Order of two Bloch levels at k = (1/2, 1/2, 0) in a body-centred tetragonal lattice with space group I4

A particle in the infinite continuum has H = −∇² + V, with

V = −0.4 C₁ − 0.8 C₂ + 0.3 C₃
C₁ = cos x cos z + cos y cos z
C₂ = cos x sin z + cos y sin z
C₃ = cos(2x − y) sin z + cos(x + 2y) sin z

The coordinates are the phases bᵢ·r of the conventional cell's reciprocal basis, so ∇² = ∂x² + ∂y² + 0.75∂z², with energies in units of ħ²b₁²/2m. Reciprocal vectors G = (h, j, l) have integer entries with h + j + l even, and |G|² = h² + j² + 0.75l².

At Bloch vector k = (1/2, 1/2, 0), sector A is odd under (x, y, z) → (−x, −y, z). Sector B is even under (−x, −y, z). Bound their lowest levels, E_A and E_B, and Δ = E_B − E_A.

Bounds are rounded outwards (lower ones down, upper ones up), and each term in a sum's upper bound is rounded up. Percentages, and bounds on Δ for this V, come from the printed numbers.

Term by term V ≥ −(0.4×2 + 0.8×2 + 0.3×2) = −3, and subdividing the cell proves V ≥ v = −1.39.

Sector A has symmetrized waves of kinetic energy 0.5, 1.25, 1.25, …, of which eight are needed.

function | kinetic energy t | mean square
f₁ = sin(x/2 + y/2) | 0.5 | 1/2
f₂ = sin(3x/2 + y/2) sin z | 3.25 | 1/4
f₃ = sin(3x/2 + y/2) cos z | 3.25 | 1/4
f₄ = sin(x/2 + 3y/2) sin z | 3.25 | 1/4
f₅ = sin(x/2 + 3y/2) cos z | 3.25 | 1/4
f₆ = sin(3x/2 − 3y/2) sin z | 5.25 | 1/4
f₇ = sin(5x/2 − y/2) sin z | 7.25 | 1/4
f₈ = sin(3x/2 + 5y/2) sin z | 9.25 | 1/4

C₁f₁ = (1/2) f₃ + (1/2) f₅
C₂f₁ = (1/2) f₂ + (1/2) f₄
C₃f₁ = −(1/2) f₄ − (1/2) f₆ + (1/2) f₇ + (1/2) f₈
Vf₁ = −0.4 f₂ − 0.2 f₃ − 0.55 f₄ − 0.2 f₅ − 0.15 f₆ + 0.15 f₇ + 0.15 f₈

So f₁ has energy θ = 0.5, and squared couplings (after normalization) w₂ = 0.4²/2 = 0.08, w₃ = 0.2²/2 = 0.02, w₄ = 0.55²/2 = 0.15125, w₅ = 0.2²/2 = 0.02, w₆ = 0.15²/2 = 0.01125, w₇ = 0.15²/2 = 0.01125 and w₈ = 0.15²/2 = 0.01125. Orthogonal to f₁, H ≥ t + v ≥ 1.25 − 1.39 = −0.14. By the Schur complement, any E below −0.14 with Σ w/(t + v − E) ≤ θ − E is a lower bound. At E = −0.15 the sum is 0.27125/2.01 + 0.01125/4.01 + 0.01125/6.01 + 0.01125/8.01 ≤ 0.135 + 0.003 + 0.002 + 0.002 = 0.142, and θ − E = 0.65, so E_A ≥ −0.15. Temple's inequality gives nothing from f₁, since −0.14, the bound on the sector's second level, doesn't exceed θ. V averages 0 in f₄, so f₁ + u f₄ has energy (0.5 − 0.55 u + 1.625 u²)/(1 + 0.5 u²), and u = 0.2 gives E_A ≤ 0.45.

Sector B starts at t = 0.5, 1.25, 1.25, …, of which ten are needed.

function | t | mean square
g₁ = cos(x/2 + y/2) | 0.5 | 1/2
g₂ = cos(x/2 − y/2) cos z | 1.25 | 1/4
g₃ = cos(x/2 − y/2) sin z | 1.25 | 1/4
g₄ = cos(3x/2 + y/2) cos z | 3.25 | 1/4
g₅ = cos(3x/2 + y/2) sin z | 3.25 | 1/4
g₆ = cos(x/2 + 3y/2) cos z | 3.25 | 1/4
g₇ = cos(x/2 + 3y/2) sin z | 3.25 | 1/4
g₈ = cos(3x/2 − 3y/2) sin z | 5.25 | 1/4
g₉ = cos(5x/2 − y/2) sin z | 7.25 | 1/4
g₁₀ = cos(3x/2 + 5y/2) sin z | 9.25 | 1/4

C₁g₁ = g₂ + (1/2) g₄ + (1/2) g₆
C₂g₁ = g₃ + (1/2) g₅ + (1/2) g₇
C₃g₁ = (1/2) g₇ + (1/2) g₈ + (1/2) g₉ + (1/2) g₁₀
Vg₁ = −0.4 g₂ − 0.8 g₃ − 0.2 g₄ − 0.4 g₅ − 0.2 g₆ − 0.25 g₇ + 0.15 g₈ + 0.15 g₉ + 0.15 g₁₀

Here θ = 0.5, and w₂ = 0.4²/2 = 0.08, w₃ = 0.8²/2 = 0.32, w₄ = 0.2²/2 = 0.02, w₅ = 0.4²/2 = 0.08, w₆ = 0.2²/2 = 0.02, w₇ = 0.25²/2 = 0.03125, w₈ = 0.15²/2 = 0.01125, w₉ = 0.15²/2 = 0.01125 and w₁₀ = 0.15²/2 = 0.01125. E must stay below 1.25 − 1.39 = −0.14. At E = −0.55 the sum is 0.4/0.41 + 0.15125/2.41 + 0.01125/4.41 + 0.01125/6.41 + 0.01125/8.41 ≤ 0.976 + 0.063 + 0.003 + 0.002 + 0.002 = 1.046, and θ − E = 1.05, so E_B ≥ −0.55. Temple fails, as −0.14 ≤ θ. V averages 0 in g₃, so g₁ + u g₃ has energy (0.5 − 0.8 u + 0.625 u²)/(1 + 0.5 u²), and u = 0.76 gives E_B ≤ 0.20.

So far −1 ≤ Δ ≤ 0.35, which leaves the order open. Now let P project on a sector's n functions of least kinetic energy, listed above or not. Ritz's upper bound ignores the rest. Schur's lower bound keeps the couplings to them, but lowers V to −1.39 among them. Aronszajn's lowers W = V + 1.39 ≥ 0 to WP(PWP)⁻¹PW, and also bounds the second level, which Temple's inequality needs.

sector | n | Ritz (upper) | Schur | Aronszajn | Temple | (upper − best lower)/splitting | time
A | 1 | 0.50 | −0.15 | −0.15 | no bound | 194% | 5 ms
A | 3 | 0.50 | 0.31 | 0.33 | −0.75 | 51% | 3 ms
A | 9 | 0.404 | 0.389 | 0.390 | 0.315 | 4.2% | 5 ms
A | 20 | 0.3970 | 0.3929 | 0.3930 | 0.3551 | 1.2% | 6 ms
A | 44 | 0.39379 | 0.39365 | 0.39365 | 0.39123 | 0.042% | 12 ms
A | 107 | 0.39366738 | 0.39366673 | 0.39366673 | 0.39364475 | 0.00019% | 38 ms
B | 1 | 0.50 | −0.55 | −0.34 | no bound | 250% | 5 ms
B | 3 | 0.14 | 0.00 | 0.02 | −0.16 | 36% | 5 ms
B | 9 | 0.086 | 0.042 | 0.049 | −0.028 | 11% | 6 ms
B | 20 | 0.0611 | 0.0577 | 0.0578 | 0.0396 | 0.98% | 6 ms
B | 44 | 0.05846 | 0.05818 | 0.05819 | 0.05577 | 0.080% | 11 ms
B | 107 | 0.05821608 | 0.05821547 | 0.05821547 | 0.05820401 | 0.00018% | 32 ms

Hence −0.33545191 ≤ Δ ≤ −0.33545065, and B is lower. Among all the levels at this k (uncertified), E_A is band 2 and E_B is band 1.

First-order perturbation theory gives Δ = 0, missing the splitting. Second order gives 0.5 − 0.27125/2.75 − 0.01125/4.75 − 0.01125/6.75 − 0.01125/8.75 ≈ 0.39604 for A, which is provably too high, by about 0.71% of |Δ|. For B it gives 0.5 − 0.4/0.75 − 0.15125/2.75 − 0.01125/4.75 − 0.01125/6.75 − 0.01125/8.75 ≈ −0.09365, which is provably too low, by about 45% of |Δ|.

By Hellmann–Feynman, ⟨C⟩ is a level's slope in that term's amplitude. Every term has mean 0 in f₁ and g₁. The means in the converged states are uncertified, and the last column is proved.

term | mean in state A | in state B | Δ without the term
C₁ | 0.08 | 0.38 | [−0.274, −0.273]
C₂ | 0.18 | 0.72 | [−0.0967, −0.0966]
C₃ | −0.13 | 0.04 | [−0.391, −0.390]